Which solvable potential comes closest to a sum of two powers?

In the continuum in three dimensions, H = −∇² + V(r) (ħ = 1, mass ½), with V(r) = r⁴ + 4√r. With n radial nodes, bound the levels (n = 0, ℓ = 0), (n = 0, ℓ = 1), (n = 1, ℓ = 1) and (n = 2, ℓ = 0) by pointwise comparison with solvable potentials. Errors, in brackets, are relative to the kinetic energy.

Bounds are rounded outwards (lower ones down, upper ones up); bounds on U − W may have an extra margin. Errors and the gap come from the printed numbers.

Let U be V plus the centrifugal term. If U − W ≥ c everywhere, min–max puts each level above c plus W's level, and U − W ≤ c puts it below. Each c is proved in interval arithmetic, for rounded parameters. Only some of the forms tried are listed. On each side the last is the best, leaving aside any that barely improves on a simpler one. Errors are measured from the middle of the node count's interval.

For n = 0, ℓ = 0, U = r⁴ + 4√r, and a validated node count gives 7.407 < E < 7.408, with a kinetic energy near 2.87.
- The Coulomb form, W = s(s − 1)/r² − b/r, has the level −b²/(2n + 2s)². With s = 1 and b = 2.55: W = −2.55/r and U − W ≥ 7.172, tightest at r ≈ 0.78. Adding −(2.55/2)² ≈ −1.626 gives E ≥ 5.54 (65%).
- The oscillator form, W = s(s − 1)/r² + b²r², has the level b(4n + 2s + 1). With s = 1 and b = 2.09: W = 4.3681r² and U − W ≥ −0.004, tightest at r ≈ 0 and 1.4. Adding 2.09·3 ≈ 6.270 gives E ≥ 6.26 (40%).
- Pseudoharmonic, with s = 0.98 and b = 1.7: W = −0.0196/r² + 2.89r² and U − W ≥ 2.126, tightest at r ≈ 0.24 and 0.96. Adding 1.7·2.96 ≈ 5.032 gives E ≥ 7.15 (9.0%).
- From below, the search found no gain from moving s away from 1 in the Coulomb form.
- The trigonometric Rosen–Morse form, W = s(s − 1)α²/sin²(αr) − bα cot(αr), has the level −b²/(2n + 2s)² + α²(n + s)² inside a wall at π/α. With α = 1.7, s = 1.26 and b = 1.72: W = 0.946764/sin²(1.7r) − 2.924 cot(1.7r) and U − W ≤ 3.797, tightest at r ≈ 0.45 and 1.2. Adding 2.142² − (1.72/2.52)² ≈ 4.122 gives E ≤ 7.92 (18%).
The gap is 27%. This is how far the two best curves lie from U:
r | 0.22 | 0.46 | 0.8 | 1.2 | 1.6
probability inside r | 2% | 15% | 50% | 86% | 98%
pseudoharmonic, below | 0.02 | 0.11 | 0.04 | 0.18 | 2.10
trigonometric Rosen–Morse, above | 1.56 | 0.002 | 0.17 | 0.01 | 4.36

For n = 0, ℓ = 1, U = r⁴ + 4√r + 2/r², and a validated node count gives 11.219 < E < 11.220, with a kinetic energy near 5.11.
- Oscillator, with s = 2 and b = 2.09: W = 2/r² + 4.3681r² and U − W ≥ −0.004, tightest at r ≈ 0 and 1.4. Adding 2.09·5 ≈ 10.450 gives E ≥ 10.44 (15%).
- Pseudoharmonic, with s = 1.99 and b = 1.86: W = 1.9701/r² + 3.4596r² and U − W ≥ 1.485, tightest at r ≈ 1.2. Adding 1.86·4.98 ≈ 9.263 gives E ≥ 10.74 (9.4%).
- Trigonometric Rosen–Morse, with α = 1.3, s = 2.4 and b = 3.73: W = 5.6784/sin²(1.3r) − 4.849 cot(1.3r) and U − W ≤ 2.34, tightest at r ≈ 0.74 and 1.5. Adding 3.12² − (3.73/4.8)² ≈ 9.131 gives E ≤ 11.48 (5.1%).

For n = 1, ℓ = 1, U = r⁴ + 4√r + 2/r², and a validated node count gives 20.381 < E < 20.382, with a kinetic energy near 11.1.
- Oscillator, with s = 2 and b = 2.16: W = 2/r² + 4.6656r² and U − W ≥ −0.58, tightest at r ≈ 1.4. Adding 2.16·9 ≈ 19.44 gives E ≥ 18.8 (14%).
- The Morse form, W = α²b²(e^(−2α(r − s)) − 2e^(−α(r − s))), has the level −α²(b − n − ½)² if b > n + ½, on the whole line, which only lowers it. With α = 0.52, s = 0.941 and b = 17.6: W = 83.759104[e^(−1.04(r − 0.941)) − 2e^(−0.52(r − 0.941))] and U − W ≥ 89.07, tightest at r ≈ 0.51 and 1.6. Adding −(0.52·16.1)² ≈ −70.09 gives E ≥ 18.9 (13%).
- Trigonometric Rosen–Morse, with α = 1.2, s = 2.51 and b = 5.69: W = 5.457744/sin²(1.2r) − 6.828 cot(1.2r) and U − W ≤ 4.024, tightest at r ≈ 0.62 and 1.8. Adding 4.212² − (5.69/7.02)² ≈ 17.084 gives E ≤ 21.11 (6.6%).

For n = 2, ℓ = 0, U = r⁴ + 4√r, and a validated node count gives 25.57 < E < 25.58, with a kinetic energy near 14.5.
- Morse, with α = 0.92, s = 0.377 and b = 6.94: W = 40.76567104[e^(−1.84(r − 0.377)) − 2e^(−0.92(r − 0.377))] and U − W ≥ 33.75, tightest at r ≈ 0 and 1.6. Adding −(0.92·4.44)² ≈ −16.69 gives E ≥ 17.0 (59%).
- Oscillator, with s = 1 and b = 2.32: W = 5.3824r² and U − W ≥ −2.19, tightest at r ≈ 1.6. Adding 2.32·11 ≈ 25.52 gives E ≥ 23.3 (16%).
- Trigonometric Rosen–Morse, with α = 1.3, s = 1.52 and b = 4.58: W = 1.335776/sin²(1.3r) − 5.954 cot(1.3r) and U − W ≤ 7.64, tightest at r ≈ 0.35 and 1.9. Adding 4.576² − (4.58/7.04)² ≈ 20.52 gives E ≤ 28.2 (18%).

By these comparisons, the step from (n = 1, ℓ = 1) up to (n = 2, ℓ = 0) is between 2.1 and 9.3, which proves their order.